Testing the harmonic approximation for a linear rotor in an axial field

(a) A linear rotor has H = L² + V with V = 4 cos θ − 2 cos²θ, in units of its rotational constant. E₀ is its lowest energy. Let C be the estimate of E₀ from the harmonic approximation at the minimum of V. Prove or refute the claim E₀ ≥ C.
(b) As in (a), with V = 10 cos θ − 2 cos²θ.

Bounds are rounded outwards (lower ones down, upper ones up), and in the proof C is rounded towards E₀. Gaps and percentages come from the rounded numbers as printed.

(a) The ground state has no node, so work among functions of θ alone. Here ∇²ψ = ψ″ + ψ′ cot θ, with weight sin θ. With c = cos θ ∈ [−1, 1], V = 4c − 2c².

V is least at θ = π, where V ≈ −6 + 4(π − θ)², a 2-dimensional oscillator. So C = −6 + 2·2 = −2.

Take ψ = 1 − c, so that ψ′ = sin θ. Averaging over the normalized measure, ⟨cⁿ⁺²⟩/⟨cⁿ⟩ = (n + 1)/(n + 3) and odd moments vanish, so ⟨c²⟩ = 1/3 and ⟨c⁴⟩ = 1/5. Then
  norm = ⟨c² − 2c + 1⟩ = 1/3 + 1 = 4/3
  kinetic = ⟨−c² + 1⟩ = −1/3 + 1 = 2/3
  potential = ⟨−2c⁴ + 8c³ − 10c² + 4c⟩ = −2/5 − 10/3 = −56/15
and E₀ ≤ (2/3 − 56/15)/(4/3) = −23/10 = −2.3. That is less than C, so the claim is false.

A valid lower bound. For real W(θ), integrating ‖ψ′ + Wψ‖² by parts gives H = A†A + U, with A = d/dθ + W and U = V + div W − W², where div W = W′ + W cot θ. As A†A ≥ 0, E₀ ≥ inf U, and a number lies under U if the difference can be written with no negative term. With W = a sin θ, U = (a² − 2)c² + (2a + 4)c − a², and inf U is largest near a = −1.60. For W = −(8/5) sin θ,
  div W = −16c/5 and W² = 64/25 − 64c²/25
  U = 14c²/25 + 4c/5 − 64/25
  U + 498/175 = 14c²/25 + 4c/5 + 2/7 = (14/25)(c + 5/7)² ≥ 0
so E₀ ≥ −498/175 > −2.85.

So −2.85 ≤ E₀ ≤ −2.30, a gap of 17% of the zero-point energy (3.20). Numerically (uncertified) E₀ ≈ −2.798. On the same scale the lower bound misses it by 1.6%, and the upper by 16%. C = −2 lies above the numerical E₀ by 25% of that scale.

(b) With c = cos θ ∈ [−1, 1], V = 10c − 2c².

V is least at θ = π, where V ≈ −12 + 7(π − θ)², a 2-dimensional oscillator. So C = −12 + 2√7 > −6.71.

Take ψ = 1 − 5c + 5c², so that ψ′ = (5 − 10c) sin θ. Averaging over the normalized measure, ⟨cⁿ⁺²⟩/⟨cⁿ⟩ = (n + 1)/(n + 3) and odd moments vanish, so ⟨c²⟩ = 1/3, ⟨c⁴⟩ = 1/5 and ⟨c⁶⟩ = 1/7. Then
  norm = ⟨25c⁴ − 50c³ + 35c² − 10c + 1⟩ = 5 + 35/3 + 1 = 53/3
  kinetic = ⟨−100c⁴ + 100c³ + 75c² − 100c + 25⟩ = −20 + 25 + 25 = 30
  potential = ⟨−50c⁶ + 350c⁵ − 570c⁴ + 370c³ − 102c² + 10c⟩ = −50/7 − 114 − 34 = −1086/7
and E₀ ≤ (30 − 1086/7)/(53/3) = −2628/371 < −7.08. That is less than C, so the claim is false.

A valid lower bound. With W = a sin θ, U = (a² − 2)c² + (2a + 10)c − a², and inf U is largest near a = −2.31. For W = −(7/3) sin θ,
  div W = −14c/3 and W² = 49/9 − 49c²/9
  U = 31c²/9 + 16c/3 − 49/9
  U + 2095/279 = 31c²/9 + 16c/3 + 64/31 = (31/9)(c + 24/31)² ≥ 0
so E₀ ≥ −2095/279 > −7.51.

So −7.51 ≤ E₀ ≤ −7.08, a gap of 9.3% of the zero-point energy (4.63). Numerically (uncertified) E₀ ≈ −7.368. On the same scale the lower bound misses it by 3.1%, and the upper by 6.2%. C ≈ −6.708 lies above the numerical E₀ by 14% of that scale.